Quantum Max Cut on a graph with 6 vertices and 9 edges, with weights

On 6 qubits, hᵢⱼ = (1 − SWAPᵢⱼ)/2 projects on a singlet. Bound the top eigenvalue λ of Σ w hᵢⱼ over the 9 edges:
w = 3 on 2–3, 2–6, 3–6, 4–5
w = 2 on 3–4, 3–5, 4–6, 5–6
w = 1 on 1–2

Bounds are rounded outwards (lower ones down, upper ones up). Percentages come from the printed bounds, and the share of λ that the matching achieves is rounded down.

Any state's score bounds λ from below. A maximum cut, {1,3,6} | {2,4,5}, misses 3–6, 4–5, and scores 15/2 as a product state. Singlets on the matching 1–2, 3–6, 4–5 leave 1/4 on the other edges, and score 7 + 14/4 = 10.5.

From above, a star of d edges has Σh ≤ (d+1)/2, so the positive parts of 2⟨h⟩ − 1 form a fractional matching. Its dual, yᵢ + yⱼ ≥ w with y = 5/2 on {5}, 3/2 on {2,3,6} and 1/2 on {4} (0 elsewhere), gives λ ≤ (21 + 7.5)/2 = 14.25.

Squares of Hermitian operators are nonnegative, and expand by h² = h and {hᵢⱼ, hᵢₖ} = (hᵢⱼ + hᵢₖ − hⱼₖ)/2. Images are under the 4 symmetries generated by (4 5) and (3 6).
  (7 − 5h₁₂ − 3(h₂₃ + h₂₆))² = 49 − 30h₁₂ − 21(h₂₃ + h₂₆) − 7.5(h₁₃ + h₁₆) − 4.5h₃₆, weight 26
  (9 − 3h₂₃ − 5(h₃₄ + h₃₅) − 6h₃₆)² = 81 − 21h₂₃ − 30(h₃₄ + h₃₅) − 33h₃₆ − 7.5(h₂₄ + h₂₅) − 9h₂₆ − 12.5h₄₅ − 15(h₄₆ + h₅₆), weight 12, 2 images
  (3 − 2(h₂₃ + h₂₆ + h₃₆))² = 9 − 6(h₂₃ + h₂₆ + h₃₆), weight 239
  (3 − 2(h₃₄ + h₃₅ + h₄₅))² = 9 − 6(h₃₄ + h₃₅ + h₄₅), weight 170, 2 images
The weighted sum is ≥ 0, with constant 26×49 + 2×12×81 + 239×9 + 2×170×9 = 8429. Dropping non-edges, each coefficient of −h should reach 780w:
  1–2: 26×30 = 780
  2–3, 2–6: 26×21 + 12×21 + 12×9 + 239×6 = 2340
  3–4, 3–5, 4–6, 5–6: 12×30 + 12×15 + 170×6 = 1560
  3–6: 26×4.5 + 2×12×33 + 239×6 = 2343
  4–5: 2×12×12.5 + 2×170×6 = 2340
So λ ≤ 8429/780 < 10.8065.

Diagonalization certifies 10.49999 ≤ λ ≤ 10.50001. Measured from the lower end, the stars are 36% off and these squares 2.9%. At level k of a hierarchy, a semidefinite program finds the best sum of squares of degree-k polynomials in Paulis or swaps:
  Pauli level 1 (8 moments): λ ≤ 12.5251, 19% off
  swap level 1 (25 moments): λ ≤ 10.50097, 0.0093% off
  Pauli level 2 (25 moments): λ ≤ 10.50001, <0.001% off
  swap level 2 (31 moments): λ ≤ 10.50001, <0.001% off

Total spin 3 scores 0. For each lower total spin S, the top eigenvalue, and its bound from swap level 1 with ⟨hS²⟩ = S(S+1)⟨h⟩ imposed:
  S = 2, irrep [5,1], dimension 6 − 1 = 5: 6.5; bound 6.501
  S = 1, irrep [4,2], dimension 15 − 6 = 9: x/2 ≈ 9.886, where x² − 31x + 222 = 0; bound 9.887
  S = 0, irrep [3,3], dimension 20 − 15 = 5: 10.5; bound 10.501
Only S = 0 has a bound reaching λ.

By the printed squares alone, the matching achieves 10.5/10.8065 ≥ 97.1% of λ.